Partition function of an Ising spin glass on an antiprism over an 8-gon

Spins σ = ±1 on sites a to p have H = −ΣJσσ′ over 32 bonds.
J = 1: eg, ln, np
J = −1: ab, ap, fg, gh, hj, ik, jl, kl, mo
J = 3: ac, bc, bd, df, hi, jk, lm, mn, no
J = −3: ao, bp, cd, ce, de, ef, fh, gi, ij, km, op
Bound ln Z at kT = 4.

Bounds are rounded outwards (lower ones down, upper ones up), and the gaps between them come from the printed numbers.

As a trial state, keep only the tree ac, ao, bd, bp, de, df, fh, gi, hi, ij, jk, km, lm, mn, no. Correlations multiply along it, with t₁ = tanh(1/4) = 0.2449 and t₃ = tanh(3/4) = 0.6351, so the other bonds' J⟨σσ⟩ are: ab via onmkjihfd, −t₃¹⁰; ap via onmkjihfdb, t₃¹¹; bc via dfhijkmnoa, 3t₃¹¹; cd via aonmkjihf, −3t₃¹⁰; ce via aonmkjihfd, 3t₃¹¹; ef via d, 3t₃²; eg via dfhi, −t₃⁵; fg via hi, −t₃³; gh via i, t₃²; hj via i, t₃²; ik via j, t₃²; jl via km, t₃³; kl via m, t₃²; ln via m, t₃²; mo via n, −t₃²; np via mkjihfdb, t₃⁹; op via nmkjihfdb, −3t₃¹⁰. Gibbs–Bogoliubov adds (7t₃² − t₃⁵ + t₃⁹ − 7t₃¹⁰ + 7t₃¹¹)/T to 16 ln 2 + 15 ln cosh(3/4), so ln Z ≥ 15.641. Retuning the tree's correlations gives 15.938, with de moving most, to −0.88.

If a random tree contains each bond with probability ρ, then H is the mean of tree models with couplings J/ρ, and convexity bounds ln Z from above. With the three trees
ab, bd, bp, ce, de, fg, gi, hj, ik, jk, kl, lm, ln, mo, np
ac, ao, bc, cd, df, ef, eg, gh, hi, ij, jk, jl, km, no, op
ac, ap, bd, ce, df, ef, fh, gi, hi, ij, km, lm, mn, no, op
equally likely, ln Z ≤ 16 ln 2 + 4 ln cosh(3/4) + (26/3) ln cosh(9/8) + (7/3) ln cosh(9/4) ≤ 20.394. Weighting all spanning trees by Π|J| makes ρ = |J| times the effective resistance: it runs from about 0.23 on ab to about 0.67 on fh. The unrounded values give 20.122.

Any n sites can hold Σρ ≤ n − 1, and within that limit the best ρ evens out |J|/ρ. Taking the densest part each time, and then contracting it, gives the bonds among b, c, d, e, f, with Σ|J| = 21 for four tree bonds; then ab, ac, ao, ap, bp, op, with Σ|J| = 14 for three tree bonds; then the rest, with Σ|J| = 37 for eight tree bonds. So ln Z ≤ 16 ln 2 + 4 ln cosh(21/16) + 3 ln cosh(7/6) + 8 ln cosh(37/32) ≤ 20.006, whatever the signs.

Splitting Z by the relative signs of some spins merges them into one, which feels the sum of their fields. Each line bounds one branch's ln Z with its own best ρ, after any constant ΣJσσ′/T among the merged spins.
c = d: field 3a + 6b − 6e + 3f; −3/4 + 15 ln 2 + 3 ln cosh(3/2) + 3 ln cosh(7/6) + 8 ln cosh(37/32) ≤ 18.37188
c = −d: field 3a − 3f; 3/4 + 15 ln 2 + 12 ln cosh(49/48) + 2 ln cosh(1) ≤ 17.41163
c = d = b: field 2a − 6e + 3f − 3p; 3/4 + 14 ln 2 + 2 ln cosh(3/2) + 11 ln cosh(49/44) ≤ 17.917
c = d = −b: field 4a − 6e + 3f + 3p; −9/4 + 14 ln 2 + 2 ln cosh(3/2) + 3 ln cosh(7/6) + 8 ln cosh(37/32) ≤ 15.324
c = −d = b: field 2a − 3f − 3p; 3/4 + 14 ln 2 + 12 ln cosh(17/16) + ln cosh(1) ≤ 16.674
c = −d = −b: field 4a − 3f + 3p; 3/4 + 14 ln 2 + 3 ln cosh(7/6) + 9 ln cosh(13/12) + ln cosh(1) ≤ 17.074
The table sums Z over these branches and those of further splits, giving each its own retuned tree for the lower bound. The spins are picked greedily for the upper bound, in an untimed search. Gaps are relative to ln Z − 16 ln 2, which by enumeration is 5.371.
spins merged | ln Z ≥ | ln Z ≤ | gap | time
cd | 16.102 | 18.696 | 48% | 0.2 s
cdb | 16.066 | 18.502 | 45% | 0.4 s
cdbo | 16.207 | 18.121 | 36% | 0.6 s
cdbon | 16.247 | 17.637 | 26% | 1 s
cdbona | 16.248 | 17.471 | 23% | 2 s
cdbonae | 16.284 | 17.433 | 21% | 3 s
cdbonaeh | 16.337 | 17.211 | 16% | 6 s

Of 16 rings of 3 bonds, abc, abp, aop, bcd, cde, fgh, mno and nop are frustrated; of 16 rings of 4 bonds, cdfe, efhg, fgih and lmon are frustrated. Enumeration gives the levels −52 (×2), −48 (×16), −44 (×38), −40 (×98), … and ln Z = 16.461. Bethe's choice ρ = 1 gives 16.627. At other temperatures, without branching, ln Z is bounded as follows.
T | tree ≥ | exact | reweighted ≤
16 | 11.37 | 11.46 | 11.76
8 | 12.27 | 12.54 | 13.65
2 | 27.25 | 27.65 | 36.83
1 | 52.77 | 52.84 | 72.70